Band minimum with anisotropic spin–orbit coupling, in a hexagonal lattice with plane group p6

A spin-½ particle in the infinite plane has H = p² + 1.5 p₁σy − 0.75 p₂σx + V, where p₁ and p₂ are the components of −i∇ along ∇x and across it (on the side of ∇y), and

V = 0.6 C₁ − 0.6 C₂ + 0.4 C₃
C₁ = cos x + cos y + cos(x − y)
C₂ = cos(2x − y) + cos(x − 2y) + cos(x + y)
C₃ = cos(3x − y) + cos(2x − 3y) + cos(x + 2y)

The coordinates are the phases bᵢ·r of the cell's reciprocal basis, so ∇² = ∂x² + ∂x∂y + ∂y², with energies in units of ħ²b₁²/2m. Reciprocal vectors G = (h, j) have integer entries, and |G|² = h² + hj + j². Bound its least energy E₁ over all Bloch vectors. Γ is the point k = 0.

Bounds are rounded outwards (lower ones down, upper ones up), and squared distances are rounded up. Percentages come from the printed numbers.

Term by term V ≥ −(0.6×3 + 0.6×3 + 0.4×3) = −4.8, and subdividing the cell proves V ≥ v = −3.31. First bound E₀, the least energy of p² + V, whose eigenfunction is positive and so fully symmetric.

function | t = p² | mean square
f₁ = 1 | 0 | 1
f₂ = cos x + cos y + cos(x − y) | 1 | 3/2
f₃ = cos(2x − y) + cos(x − 2y) + cos(x + y) | 3 | 3/2
f₄ = cos 2x + cos 2y + cos(2x − 2y) | 4 | 3/2
f₅ = cos(3x − y) + cos(2x − 3y) + cos(x + 2y) | 7 | 3/2
f₆ = cos(3x − 2y) + cos(2x + y) + cos(x − 3y) | 7 | 3/2
f₇ = cos 3x + cos 3y + cos(3x − 3y) | 9 | 3/2
f₈ = cos(4x − 2y) + cos(2x − 4y) + cos(2x + 2y) | 12 | 3/2
f₉ = cos(4x − y) + cos(3x − 4y) + cos(x + 3y) | 13 | 3/2

C₁f₁ = f₂
C₂f₁ = f₃
C₃f₁ = f₅
Vf₁ = 0.6 f₂ − 0.6 f₃ + 0.4 f₅
C₁f₂ = (3/2) f₁ + f₂ + f₃ + (1/2) f₄
C₂f₂ = f₂ + f₄ + (1/2) f₅ + (1/2) f₆
C₃f₂ = (1/2) f₃ + (1/2) f₄ + (1/2) f₆ + (1/2) f₇ + (1/2) f₈ + (1/2) f₉
Vf₂ = 0.9 f₁ + 0.8 f₃ − 0.1 f₄ − 0.3 f₅ − 0.1 f₆ + 0.2 f₇ + 0.2 f₈ + 0.2 f₉

Orthogonal to f₁ and f₂, p² + V ≥ t + v ≥ 3 − 3.31 = −0.31. So E = −1.434 is a lower bound if the Schur complement of p² + V − E on f₁ and f₂ is nonnegative. Each other function lowers that by at most the product of its couplings over t + v − E, which leaves [[a, b], [b, c]], with
a = 1.434 − 0.54/1.124 − 0.24/5.124 ≥ 0.9067
c = 3.651 − 0.96/1.124 − 0.015/2.124 − 0.15/5.124 − 0.06/7.124 − 0.06/10.124 − 0.06/11.124 ≥ 2.7408
|b| = |0.9 + 0.72/1.124 + 0.18/5.124| ≤ 1.5757
As a > 0 and ac ≥ b², E₀ ≥ −1.434. From above, f₁ + u f₂ has energy (1.8 u + 1.5 u²)/(1 + 1.5 u²), and u = −0.43 gives E₀ ≤ −0.388. More functions give −0.8278 ≤ E₀ ≤ −0.8277.

Without V the least energy is min [p² − 1.5 |p|] = −0.5625, so E₁ ≥ −3.873. Multiplying the minimizing spinor plane wave by that eigenfunction gives E₁ ≤ E₀ − 0.5625 ≤ −1.390. Completing squares, H = (p₁ + 0.75σy)² + (p₂ − 0.375σx)² − 0.703125 + V. A gauge field, even a matrix one, can't bring the kinetic energy below that of the spinor's modulus, so this diamagnetic inequality gives E₁ ≥ E₀ − 0.703125 ≥ −1.531. Or give a share s of p² to the spin terms and the rest to V, and add the two parts' least energies. These rows include the best of s = 0.1, 0.2, …, 0.9:

s | spin part ≥ | lattice part ≥ | E₁ ≥
0.4 | −1.407 | −1.206 | −2.613
0.6 | −0.938 | −1.512 | −2.450
0.8 | −0.704 | −1.977 | −2.681

V's symmetries that keep the two axes, with the spin turned to match, and time reversal leave 1/2 of the zone, a quadrilateral with corners (2/3, −1/3), (1/3, 1/3), (1/3, −2/3) and (−1/3, 2/3). Keep 218 spinor waves, and use H ≥ p² − 1.5 |p| − 3.31 on the rest, with |p| ≥ |G| − max |k|, in a Schur complement at energy 0.4, to get a lower matrix. Cut the domain into cells, and let μ be the lower matrix's least eigenvalue at k, which is at most the lowest band there. For any point c, μ − |k − c|² is concave in k, so its least value at the corners bounds the whole cell. With rounded entries, eight triangles give E₁ ≥ −1.516:

corners | μ there | c | squared distance to c | least difference
(1/6, 1/6), (−1/6, 1/3), (−1/3, 2/3) | −1.449, −1.435, −1.430 | (−0.06, 0.4) | 0.053, 0.023, 0.073 | −1.503
(1/6, 1/6), (0, 0), (−1/6, 1/3) | −1.449, −1.433, −1.435 | (0.03, 0.17) | 0.019, 0.035, 0.034 | −1.469
(1/6, 1/6), (1/3, 1/3), (−1/3, 2/3) | −1.449, −1.430, −1.430 | (0, 0.46) | 0.065, 0.085, 0.085 | −1.515
(1/3, −1/6), (0, 0), (1/6, 1/6) | −1.448, −1.433, −1.449 | (0.2, 0) | 0.024, 0.040, 0.024 | −1.473
(1/2, −1/2), (1/3, −2/3), (0, 0) | −1.410, −1.430, −1.433 | (0.17, −0.33) | 0.082, 0.086, 0.082 | −1.516
(2/3, −1/3), (1/3, −1/6), (1/6, 1/6) | −1.430, −1.448, −1.449 | (0.4, −0.06) | 0.073, 0.023, 0.053 | −1.503
(2/3, −1/3), (1/3, 1/3), (1/6, 1/6) | −1.430, −1.430, −1.449 | (0.46, 0) | 0.085, 0.085, 0.065 | −1.515
(2/3, −1/3), (1/2, −1/2), (0, 0) | −1.430, −1.410, −1.433 | (0.33, −0.17) | 0.086, 0.082, 0.082 | −1.516

Ritz's value at (7/32, 0), found by the bisection below, gives E₁ ≤ −1.45218. The slack is the distance to the best upper bound, as a share of E₀ − E₁ ≈ 0.624. Now bisect the worst cell repeatedly, each half keeping its parent's bound if that is better. Here the corner values and distances aren't rounded.

method | E₁ ≥ | slack | time
diamagnetic | −1.531 | 13% | –
sharing, s = 0.6 | −2.450 | 160% | –
two triangles | −1.763 | 50% | 58 ms
eight triangles | −1.515 | 10% | 0.3 s
30 triangles | −1.4614 | 1.5% | 1.4 s
120 triangles | −1.45243 | 0.040% | 8.1 s

So −1.45243 ≤ E₁ ≤ −1.45218. At Γ the band is at least −1.433, so the minimum isn't there. The spin terms gain between 1.11 and 1.12 times what they do without V. At other couplings:

spin–orbit terms times | E₀ − E₁ | without V | a near-best k
0.5 | [0.161, 0.162] | 0.141 | (0.42, 0.17)
1 | [0.624, 0.625] | 0.563 | (0.22, 0)
1.5 | [1.358, 1.360] | 1.266 | (0.13, 0)